Anharmonic zero-point energy of singlet FCBr

In dimensionless normal coordinates q ∈ ℝ³, without rotational and Coriolis terms, model singlet FCBr by H = Σωᵢ(pᵢ² + qᵢ²)/2 + V₃ + V₄ + 0.03Σqᵢ⁶, with pᵢ = −i∂ᵢ. In cm⁻¹, ω₁ = 1184 (C–F stretch), ω₂ = 645 (C–Br stretch) and ω₃ = 339 (mixed), and

V₃ = −90q₁³ + 36q₁²q₂ + 28q₁q₂² − 21q₁q₂q₃ − 22q₂³ − 31q₂²q₃ − 13q₂q₃² − 12q₃³,
V₄ = 8.9q₁⁴ − 5.8q₁³q₂ − 9.9q₁²q₂² + 10q₁²q₂q₃ − 2q₁²q₃² + 1.3q₂⁴ + 4q₂²q₃² + 0.4q₃⁴.

These are the leading terms, rounded, of a fit to B3LYP/def2-TZVPP gradients, and the sextic wall is added by hand. Bound the lowest eigenvalue E. All claims are about this model, not about experiment.

Bounds, including any figure marked "at least", are rounded outwards (lower ones down, upper ones up), and the threshold for t is rounded up. Widths and percentages come from the printed numbers.

The wall is needed. Without it, the potential along q = t(1, 1, 0) is 914.5t² − 48t³ − 5.5t⁴, negative beyond t = 9.25, so a wave packet moved out there has arbitrarily low energy.

The harmonic ground state has energy 1084, plus ¾(8.9 + 1.3 + 0.4) + ¼(−9.9 − 2 + 4) = 5.975 from V₄ and 0.16875 from the wall. So E ≤ 1090.14375. At second order, V₃'s mean slopes lower this by 121²/2368 + 21.5²/1290 + 33.5²/678 = 8.20, and its three-quantum states by 2.40 (1.71 from q₁³). The result, 1079.54, is no bound.

For polynomials Wᵢ(q), ‖(∂ᵢ + Wᵢ)ψ‖² ≥ 0 says that pᵢ² ≥ ∂ᵢWᵢ − Wᵢ². So E ≥ L if the potential plus Σωᵢ(∂ᵢWᵢ − Wᵢ²)/2 − L is a sum of squares. A semidefinite program finds W and a Gram matrix of size 20, which are then made exact and checked. The slack is the distance from L to the best upper bound, 1079.813, relative to the 10.3 by which the harmonic state lies above that.

terms in Wᵢ | coefficients | L | slack | time
linear | 12 | 722.6 | 3470% | 100 ms
linear, and qᵢ², qᵢ³ | 18 | 1017.4 | 606% | 90 ms
any quadratic (without qᵢ³) | 30 | 948.0 | 1280% | 100 ms
cubic in qᵢ and one other mode | 48 | 1072.9 | 67% | 100 ms
any cubic | 60 | 1078.84 | 9.4% | 200 ms

Ritz's method gives E ≤ 1082.09 with up to 2 quanta (10 states), 1079.823 with up to 4 quanta (35 states) and 1079.813 with up to 6 quanta (84 states). Up to 14 quanta change none of these digits.

The last certificate's largest terms are

W₁ ≈ 0.998q₁ − 0.075q₁² − 0.069 + 0.025q₁q₂ + 0.01q₂²
W₂ ≈ q₂ − 0.038q₂q₃ − 0.034q₂² + 0.025q₁q₂ − 0.016
W₃ ≈ 0.998q₃ − 0.066 − 0.035q₃² − 0.019q₂² − 0.018q₂q₃

To first order, −90q₁³ calls for 3·(−90)/3552 = −0.076 as the coefficient of q₁² in W₁; the optimum has −0.075. The dual program is a relaxation: it minimizes the energy over moments of q that obey just these inequalities. The next table gives the fall in L when one Wᵢ alone is kept linear, and uncertified moments for linear W / cubic W / the best Ritz state.

mode | loss | ⟨q⟩ | ⟨q²⟩ | ⟨q⁴⟩
1 (1184) | 130 | 0.049 / 0.102 / 0.101 | 0.749 / 0.520 / 0.518 | 59.02 / 0.58 / 0.82
2 (645) | 40 | 0.048 / 0.034 / 0.034 | 0.834 / 0.505 / 0.505 | 40.40 / 0.75 / 0.77
3 (339) | 18 | 0.030 / 0.099 / 0.099 | 0.727 / 0.515 / 0.514 | 21.65 / 0.78 / 0.80

Of the first row's slack, the second row (one-mode terms) removes 83%, and the fourth (those and pairs of modes) 98.1%. For this model of singlet FCBr, 1078.84 ≤ E ≤ 1079.813, a width of 0.090% of E. The harmonic value 1084 is too high by at least 4.1, and the second-order one is not excluded. With the wall raised from 0.03, the same methods give [1079.50, 1080.19] (width 0.69) at 0.09 and [1080.4, 1081.5] (width 1.1) at 0.3.

Gaps and ratios use the printed bounds unless stated. Intermediate decimals and uncertified values are each rounded from full precision, but the second-order result uses the printed terms. The final lower bound is the row 'any cubic', and needs its whole certificate, not just the terms printed.